Torsional levels of methyl vinyl sulfide

Let φ be the C–C–S–C dihedral angle of methyl vinyl sulfide (SMILES C=CSC). In cm⁻¹, on 2π-periodic functions,

H = −(d/dφ)F(d/dφ) + V, F = 2.03 + 0.34 cos φ + 0.27 cos 2φ,
V = 972 + 4 cos φ − 558 cos 2φ − 349 cos 3φ − 39 cos 4φ − 30 cos 5φ.

V was fitted to MP2/def2-TZVP energies along a relaxed scan (rms error 6 cm⁻¹), and F to the inverse reduced moment of inertia; the rounded numbers define H. Let E₀ < E₁ < … be the levels whose states are even in φ. Bound the ground level E₀ and the spacings above it, and find what they prove about the shape of methyl vinyl sulfide. All claims are about this model, not about experiment.

Bounds, including derived ones, the tabulated min U and any figure marked "at least", are rounded outwards (lower ones down, upper ones up). Percentages come from the printed numbers.

Between 0° and 180°, V peaks at 70° (1666.8) and 180° (750.0). The well at 0° has V = 0.00 and V″ = 6743.0, so its harmonic quantum is √(2·2.6400·6743.0) = 188.69 and its harmonic ground level 94.35. The well at 149° has V = 682.94 and V″ = 1520.9, so its harmonic quantum is √(2·1.8669·1520.9) = 75.36 and its harmonic ground level 720.62.

For any S(φ), Barta's inequality with exp S gives E₀ ≥ min U, where U = V − (FS′)′ − FS′². A cosine series S makes U a polynomial in cos φ, whose minimum is checked by Sturm's theorem.

S = 25.5 cos φ gives U ≈ 355.9 − 2.9 cos φ + 22.9 cos 2φ − 283.4 cos 3φ + 4.9 cos 4φ − 30.0 cos 5φ, with the minima 67.3 at 0° and 72.7 at 123°.

S = 27.12996 cos φ + 1.948636 cos 2φ gives a U with the minima 92.200691 at 0° and 92.200701 at 12°.

cosines in S | best min U found | distance to the upper bound 92.201472, relative to the zero-point energy 92.2 | time
1 | 67.3 | 27% | 80 ms
2 | 92.20069 | 0.00085% | 100 ms

Excited levels need another argument. Keep cos mφ for m ≤ M. Within the omitted waves H ≥ 1.7m², and only the first 5 of them couple back, so a finite matrix bounds every level from below. That floor passes E₂ only from m ≈ √(715.0/1.7) = 20.5. The upper ends are Ritz values, and the results after this table use M = 36. Rows that would repeat the one above are left out.

M | E₀ | E₂ | time
6 | [−134, 153] | [127, 773] | 5 ms
12 | [66, 95] | [251, 716] | 7 ms
18 | [92.165, 92.218] | [509, 715] | 10 ms
24 | [92.201447, 92.201491] | [714.974974, 714.974975] | 20 ms
30 | [92.201471, 92.201472] | [714.974974, 714.974975] | 20 ms

In this table Barta's bound with 2 cosines is passed at M = 24. The lowest harmonic level, 94.35, is too high by at least 2.1.

With E₁ in [447.6361, 447.6362], the spacing E₁ − E₀ is 355.43 to 355.44. The same truncation works in the other sector, where the bounds are subtracted before rounding. Among sin mφ, the lowest level is 181.44 to 181.45 above E₀. E₀ is about 657.8 below the lowest peak, at 180°.

Which levels belong to the well at 149°? A Ritz vector's residual, over the certified distance to the neighbouring levels, bounds the error in any probability (Davis–Kahan), here by 4×10⁻⁶. The weights from 70° to 180°, with its symmetric images, are:

level | energy | weight
E₀ | [92.201471, 92.201472] | ≤ 0.001
E₁ | [447.6361, 447.6362] | ≤ 0.001
E₂ | [714.974974, 714.974975] | ≥ 0.999

So E₂ is the first of these levels to lie mostly in that range, and it is below the well's rim, 1666.8. That conformer of methyl vinyl sulfide is 622.77 to 622.78 cm⁻¹ above the ground level. Against the well at 0°, the minima alone would say 682.94, and the harmonic levels 626.27.

Gaps and ratios use the printed bounds unless stated. Intermediate decimals and uncertified values are each rounded from full precision, but the harmonic levels and the differences between wells use the printed ones.